Forces and potentials from energy bounds for ¹Σg⁺, ³Σu⁺ and ¹Σu⁺ in LiH₄⁵⁺ (line, R = 1.5 bohr)

Two electrons move in the continuum around fixed nuclei: H(1), H(2), Li, H(3) and H(4) lie on a line in that order, with spacing R, where R = 1.5. In atomic units Ĥ = h₁ + h₂ + 1/r₁₂, with h = −∇²/2 − 1/r_H(1) − 1/r_H(2) − 3/r_Li − 1/r_H(3) − 1/r_H(4). Energies omit the nuclear repulsion, 2·1/1.5 + 2·3/1.5 + 1/3 + 2·3/3 + 2·1/4.5 + 1/6 ≈ 8.278. The point group is D∞h, of whose rotations about the z axis only multiples of 45° are used to sort the states. In each of the sectors ¹Σg⁺ (totally symmetric), ³Σu⁺ (transforming like z) and ¹Σu⁺, the levels are E₀ ≤ E₁ ≤ …, with each multiplet counted once. What does an enclosure of E₀ prove about the exact state?

Bounds are rounded outwards (lower ones and ρ down, upper ones up), and the factor 2λ + 2c − s is rounded up. Relative widths come from the printed numbers.

Certified lower bounds on the levels of h include −6.506 (1σg), −3.512 (1σu), −3.229 (2σg), −2.352 (2σu), −2.342 (3σg) and −1.580 (3σu). Their sums bound the levels of Ĥ, as the repulsion is positive. Bazley's projection, 1/r₁₂ ≥ (Q r₁₂ Q)⁻¹ with Q spanned by the pairs of 32 orbitals, restores part of it:

sector | some low configurations without repulsion | Bazley's E₀ ≥ | Bazley's E₁ ≥
¹Σg⁺ | (1σg)² −13.012, 1σg 2σg −9.735, 1σg 3σg −8.848 | −11.443 | −9.088
³Σu⁺ | 1σg 1σu −10.018, 1σg 2σu −8.858, 1σg 3σu −8.086 | −9.363 | −8.410
¹Σu⁺ | 1σg 1σu −10.018, 1σg 2σu −8.858, 1σg 3σu −8.086 | −9.309 | −8.375

A normalized ψ of K correlated Gaussians has λ = ⟨Ĥ⟩ and r = (Ĥ − λ)ψ. Even with half its kinetic energy, h is certified to stay above −12.9. So with T the electrons' kinetic energy and any s > 0, Ĥ + c ≥ (T + s)/2 for c = 25.8 + s/2. Given ρ ≤ E₁ and μ ≥ ⟨r|(Ĥ + c)⁻¹|r⟩, the weighted Temple inequality bounds λ − E₀ by ε = μ(ρ + c)/(ρ − λ). Where Bazley's bound on E₀ is closer, ε is the distance to that. The part χ of ψ orthogonal to the exact state lies above ρ and has ⟨χ|Ĥ − E₀|χ⟩ ≤ ε, so ‖χ‖² ≤ b = ε/(ρ − λ) and ⟨χ|T|χ⟩ ≤ τ = 2ε + (2λ + 2c − s)b. By hydrogen's inequality ⟨χ|1/r|χ⟩ ≤ ‖χ‖‖∇χ‖, its 1/r₁₂ is at most √(bτ), and its Σ1/r over both electrons twice that. For an operator A ≥ 0, √⟨A⟩ obeys the triangle inequality, so the exact mean lies between the two values (√⟨ψ|A|ψ⟩ ± √⟨χ|A|χ⟩)², once the larger is divided by 1 − b. Each step is rounded outwards, with μ covering the rounding of λ, and each ± has one more unit in its last digit for the rounding of the root before it.

¹Σg⁺ has ρ = −9.088, s = 5 and c = 28.3. Some smaller bases give:

K | λ | μ | ε | b | τ | √(T in ψ) ± √τ | exact T
16 | −11.2929 | 0.00434 | 0.0379 | 0.0172 | 0.575 | 2.693 ± 0.760 | [3.7, 12.2]
32 | −11.29455 | 0.000396 | 0.00345 | 0.00157 | 0.0525 | 2.693 ± 0.231 | [6.0, 8.6]
64 | −11.294700 | 3.22×10⁻⁵ | 0.000281 | 0.000128 | 0.00428 | 2.6930 ± 0.0656 | [6.90, 7.62]

At K = 128 (30 s), λ = −11.2947112 and μ = 1.80×10⁻⁶. Rounding up, ε = 0.0000157, b = 0.0000157/2.2067112 = 7.12×10⁻⁶, τ = 2·0.0000157 + 29.02·7.12×10⁻⁶ = 0.000239 and √(bτ) = 4.13×10⁻⁵.

A | mean in ψ | its root ± √(bound in χ) | exact mean | relative width
T | 7.25210 | 2.6930 ± 0.0156 | [7.16, 7.34] | 2.5%
1/r₁₂ | 1.558457 | 1.24838 ± 0.00644 | [1.542, 1.575] | 2.1%
Σ1/r_H(1) | 0.669616 | 0.81830 ± 0.00910 | [0.654, 0.685] | 4.6%
Σ1/r_H(2) | 1.351704 | 1.16263 ± 0.00910 | [1.330, 1.373] | 3.2%
Σ1/r_Li | 5.354208 | 2.31392 ± 0.00910 | [5.312, 5.397] | 1.6%

³Σu⁺ has ρ = −8.41, s = 5 and c = 28.3. Some smaller bases give:

K | λ | μ | ε | b | τ | √(T in ψ) ± √τ | exact T
32 | −9.3448 | 0.00178 | 0.0182 | 0.0195 | 0.679 | 2.365 ± 0.826 | [2.3, 10.4]
64 | −9.34553 | 0.000210 | 0.00447 | 0.00478 | 0.167 | 2.365 ± 0.410 | [3.8, 7.8]
128 | −9.345614 | 1.90×10⁻⁵ | 0.000404 | 0.000432 | 0.0151 | 2.365 ± 0.124 | [5.0, 6.2]

At K = 256 (98 s), λ = −9.3456206 and μ = 2.33×10⁻⁶. Rounding up, ε = 0.0000496, b = 0.0000496/0.9356206 = 5.31×10⁻⁵, τ = 2·0.0000496 + 32.91·5.31×10⁻⁵ = 0.00185 and √(bτ) = 0.000314.

A | mean in ψ | its root ± √(bound in χ) | exact mean | relative width
T | 5.59446 | 2.3653 ± 0.0432 | [5.39, 5.81] | 7.5%
1/r₁₂ | 0.62656 | 0.7916 ± 0.0179 | [0.598, 0.656] | 9.3%
Σ1/r_H(1) | 0.78304 | 0.8849 ± 0.0252 | [0.739, 0.829] | 11%
Σ1/r_H(2) | 1.54245 | 1.2420 ± 0.0252 | [1.48, 1.61] | 8.4%
Σ1/r_Li | 3.63855 | 1.9075 ± 0.0252 | [3.54, 3.74] | 5.5%

¹Σu⁺ has ρ = −8.375, s = 5 and c = 28.3. Some smaller bases give:

K | λ | μ | ε | b | τ | √(T in ψ) ± √τ | exact T
32 | −9.2786 | 0.00240 | 0.0304 | 0.0337 | 1.18 | 2.38 ± 1.10 | [1, 13]
64 | −9.27959 | 0.000261 | 0.00575 | 0.00636 | 0.222 | 2.381 ± 0.473 | [3.6, 8.2]
128 | −9.279692 | 2.17×10⁻⁵ | 0.000478 | 0.000529 | 0.0185 | 2.381 ± 0.138 | [5.0, 6.4]

At K = 256 (100 s), λ = −9.2796995 and μ = 3.29×10⁻⁶. Rounding up, ε = 0.0000725, b = 0.0000725/0.9046995 = 8.02×10⁻⁵, τ = 2·0.0000725 + 33.05·8.02×10⁻⁵ = 0.00280 and √(bτ) = 0.000474.

A | mean in ψ | its root ± √(bound in χ) | exact mean | relative width
T | 5.67153 | 2.3815 ± 0.0531 | [5.42, 5.93] | 9.0%
1/r₁₂ | 0.65446 | 0.8090 ± 0.0219 | [0.619, 0.691] | 11%
Σ1/r_H(1) | 0.79782 | 0.8932 ± 0.0309 | [0.74, 0.86] | 15%
Σ1/r_H(2) | 1.52632 | 1.2354 ± 0.0309 | [1.45, 1.61] | 10%
Σ1/r_Li | 3.65247 | 1.9111 ± 0.0309 | [3.53, 3.78] | 6.8%

The total energy E is E₀ ∈ [λ − ε, λ] plus the centres' own [8.2777, 8.2778]. The virial theorem gives the force on a uniform stretch, −R dE/dR = E + ⟨T⟩:

state | E | E + ⟨T⟩ | dE/dR | the frame tends to
¹Σg⁺ | [−3.0171, −3.0169] | [4.1429, 4.3231] | [−2.89, −2.76] | expand
³Σu⁺ | [−1.0680, −1.0678] | [4.3220, 4.7422] | [−3.17, −2.88] | expand
¹Σu⁺ | [−1.0021, −1.0018] | [4.4179, 4.9282] | [−3.29, −2.94] | expand

The exact means are ordered (with overlapping ones in braces) as follows.
T: {³Σu⁺, ¹Σu⁺} < ¹Σg⁺
1/r₁₂: {³Σu⁺, ¹Σu⁺} < ¹Σg⁺
Σ1/r_H(1): ¹Σg⁺ < {³Σu⁺, ¹Σu⁺}
Σ1/r_H(2): ¹Σg⁺ < {¹Σu⁺, ³Σu⁺}
Σ1/r_Li: {¹Σu⁺, ³Σu⁺} < ¹Σg⁺